Sum-rule bounds on the Van Vleck susceptibility of HSF

HSF lies in the yz plane, with z pointing from S to F and H on the +y side. It has S–H = 1.36 Å, S–F = 1.65 Å and ∠HSF = 96°. Ĥ is the Coulomb Hamiltonian of 8 electrons (18 more are frozen) in 8 orbitals: 2a″² 9a′² 10a′² 3a″² of Hartree–Fock (RHF) in aug-cc-pVDZ, and the 4 virtual combinations spanning their coupled response to a magnetic field along z. Its rounded integrals define a finite-basis problem, not the continuum one. Energies are in Eh, with totals counted from E(RHF) = −497.524 Eh. The Fock levels are 2a″ −0.688 (91% on F), 9a′ −0.667 (74% on F), 10a′ −0.524 (60% on S), 3a″ −0.399 (91% on S), v₁ 0.152, v₂ 0.419, v₃ 0.867 and v₄ 1.344. Percentages are uncertified weights of orbitals on atoms and, below, of vectors in excitations i → a of the RHF determinant (only the largest are listed).

ψ is the lowest of 900 ¹A′ states (in Cs). An excited state n, at ω above it, has strength s = |⟨n|L_z|ψ⟩|², with the electrons' angular momentum taken about the centre of nuclear charge. Bound ξ_zz = ½Σs/ω in atomic units, from the sums m_k = Σsωᵏ, which are expectation values in ψ, and a sharp floor under ω. Bounds are rounded outwards. Widths are taken from the printed bounds; other table entries, intermediate steps and diagnostics use unrounded values.

L_z takes ψ into 864 excited ¹A″ states, as 60% 10a′ → v₂, 18% 3a″ → v₁ and 7.3% 10a′ → v₄. The lowest (99% 3a″ → v₁) has ω ≥ Δ = 0.230. Both ψ and Δ come from an untimed diagonalization, and are then verified. The sums are m₀ = 0.837105, m₁ = 0.593512, m₂ = 0.546214 and m₃ = 0.626345. Putting every ω at Δ gives Unsöld's ξ_zz ≤ ½m₀/Δ = 0.41855/0.230 ≈ 1.82. The mean is a₁ = m₁/m₀ = 0.70901, so by convexity ξ_zz ≥ 0.41855/0.70901 ≈ 0.590. With the variance b₁² = m₂/m₀ − a₁² ≈ 0.14982, the worst case is a 2×2 matrix with elements a₁, b₁ and a* that has one level at Δ. That needs a* = 0.230 + 0.14982/(0.70901 − 0.230) ≈ 0.5428, so ξ_zz ≤ 0.41855/(0.70901 − 0.14982/0.5428) ≈ 0.967. From m₃ the true element is a₂ ≈ 1.197, and 0.41855/(0.70901 − 0.14982/1.197) ≈ 0.716 is a lower bound again. In general the sums through m_2k fix k Lanczos steps, and ξ_zz = ½m₀/(a₁ − b₁²/(a₂ − b₂²/…)). As the derivatives of 1/ω alternate in sign, this is too low when cut off after a_k (Gauss), and too high when closed by the a* that puts a pole at Δ (Radau):
k | a_k | b_k | a* | ξ_zz ≥ | ≤ | width/middle
1 | 0.7090 | 0.3871 | 0.5428 | 0.590 | 0.967 | 48%
2 | 1.197 | 0.6080 | 0.7947 | 0.716 | 0.830 | 15%
3 | 1.308 | 1.056 | 2.403 | 0.767 | 0.818 | 6.4%
4 | 2.627 | 0.6964 | 2.390 | 0.8100 | 0.8171 | 0.87%
5 | 3.367 | 1.395 | 2.221 | 0.8148 | 0.8168 | 0.25%
6 | 3.201 | 1.349 | 2.086 | 0.81602 | 0.81664 | 0.076%
7 | 3.311 | 1.673 | 2.515 | 0.81634 | 0.81660 | 0.032%

The 7 steps take 2 ms. At k = 2, Gauss puts the rounded strengths 0.6419 at 0.496 and 0.1952 at 1.411, and Radau 0.1944 at 0.230, 0.5665 at 0.735 and 0.0763 at 1.736. The uncertified spectrum's main lines are 0.175 at 0.231 (99% 3a″ → v₁), 0.486 at 0.675 (97% 10a′ → v₂) and 0.0604 at 0.807 (76% 9a′ → v₂). Radau's pole at Δ gives 51% of its bound, and the real level 47% of ξ_zz. The upper side has 12% of the unrounded slack.

For comparison, coupled Hartree–Fock with all electrons and all of aug-cc-pVDZ gives ξ_zz = 1.07 (uncertified).

Changing S–H from 1.36 Å, with new orbitals:
S–H | Δ | m₀ | a₁ | b₁ | ξ_zz at k = 1 | at k = 7
1.20 Å | 0.231 | 0.5542 | 0.6915 | 0.355 | [0.400, 0.628] | [0.54633, 0.54650]
1.60 Å | 0.189 | 1.410 | 0.6771 | 0.394 | [1.04, 1.91] | [1.54239, 1.54288]

So ξ_zz rises at each step from 1.20 Å to 1.60 Å.